Closed-form bounds for octadecanonaene in the Hubbard model

The molecule is C₁₈H₂₀, with the SMILES C=CC=CC=CC=CC=CC=CC=CC=CC=C. Its 18 carbons, numbered in that order, have one π orbital each, and the 17 bonds are 1–2–…–18. The Hamiltonian is H = −t Σ hᵢⱼ + U Σ nᵢ↑nᵢ↓, where hᵢⱼ = Σσ (c†ᵢσ cⱼσ + h.c.) hops along a bond. Here t = 1 and U = 1, so energies are in units of t.

We bracket E₀, the lowest energy of this finite lattice model with 18 π electrons, from the bond graph and its spectrum. Working figures are rounded, while bounds come from interval arithmetic.

Bounds are rounded outwards (lower ones down, upper ones up), and working figures to the nearest. Gaps and percentages come from the printed bounds.

The graph is bipartite, with the nine atoms 1, 3, 5, 7, 9, 11, 13, 15 and 17 on one sublattice and nine on the other, so by Lieb's theorem the ground state has spin 0. Its adjacency matrix A has no zero eigenvalues, and the eigenvalues are ±x, where y = x² solves y⁹ − 17y⁸ + 120y⁷ − 455y⁶ + 1001y⁵ − 1287y⁴ + 924y³ − 330y² + 45y − 1 = 0. So x = 1.9727, 1.8916, 1.7589, 1.5783, 1.3546, 1.0939, 0.8034, 0.4910 and 0.1652. Dropping the repulsion gives E₀ ≥ −2Σx ≥ −22.220.

At half filling the repulsion equals 0.5Σ(nᵢ − 1)². Give each atom all of its repulsion and half of each hop. Its d neighbours act as one orbital with hopping √d/2, so that star's lowest energy is 0.25 − √(0.0625 + d). With two of degree 1 and 16 of degree 2, E₀ ≥ −2×0.7808 − 16×1.1862 = −20.5408.

Langer and Mattis's bound splits H − 4.5 by spin, into two copies of Tσ + 0.25Σsᵢ(nᵢσ − ½), where Tσ is one spin's hopping and sᵢ = 2nᵢ,−σ − 1 = ±1 is conserved. With s the diagonal matrix of those signs, each is at least −½tr√(A² + 0.0625 − 0.25(As + sA)). Changing sign on one sublattice reverses only the last term, so by concavity it can be dropped:
E₀ ≥ 4.5 − tr√(A² + 0.0625) ≈ 4.5 − 2(1.9885 + 1.9080 + 1.7766 + 1.5980 + 1.3775 + 1.1221 + 0.8414 + 0.5510 + 0.2997) = −18.4256, and the certified bound is E₀ ≥ −18.426.

From above, the free determinant has double occupancy 1/4 on each atom, so E₀ ≤ 4.5 − 2Σx ≤ −17.719.

The free determinant Φ can also be mixed with Σ(nᵢ↑ − ½)(nᵢ↓ − ½)Φ. Φ's bond orders pᵢⱼ = (sign A)ᵢⱼ are 0.852 (1–2), 0.506 (2–3), 0.734 (3–4), 0.560 (4–5), 0.704 (5–6), 0.578 (6–7), 0.693 (7–8), 0.584 (8–9) and 0.690 (9–10) up to symmetry. Before rounding, they have Σp⁴ = 3.6814 over all pairs and Σp³ = 5.1110 over bonds. By Wick's theorem the new state has norm² v = (18 + 2×3.6814)/16 = 1.5852, and lies (22.2192 + 2×5.1110)/(4v) = 5.1163 above Φ. This two-state mixture has about −17.7192 + 2.55815 − √(2.55815² + v), and gives E₀ ≤ −18.012.

With the two-state mixture, −18.426 ≤ E₀ ≤ −18.012, a gap of 2.3% of that state's binding energy from separate atoms. The ground state is also a trial state at any other U′, with energy E₀ + (U′ − 1)D, where D = Σ⟨nᵢ↑nᵢ↓⟩. Langer and Mattis's bound is −22.220 at U′ = 0 and −15.593 at U′ = 2, so (−15.593 + 18.012)/1 ≤ D ≤ (−18.012 + 22.220)/1. The mean double occupancy D/18 therefore lies between 0.134 and 0.234.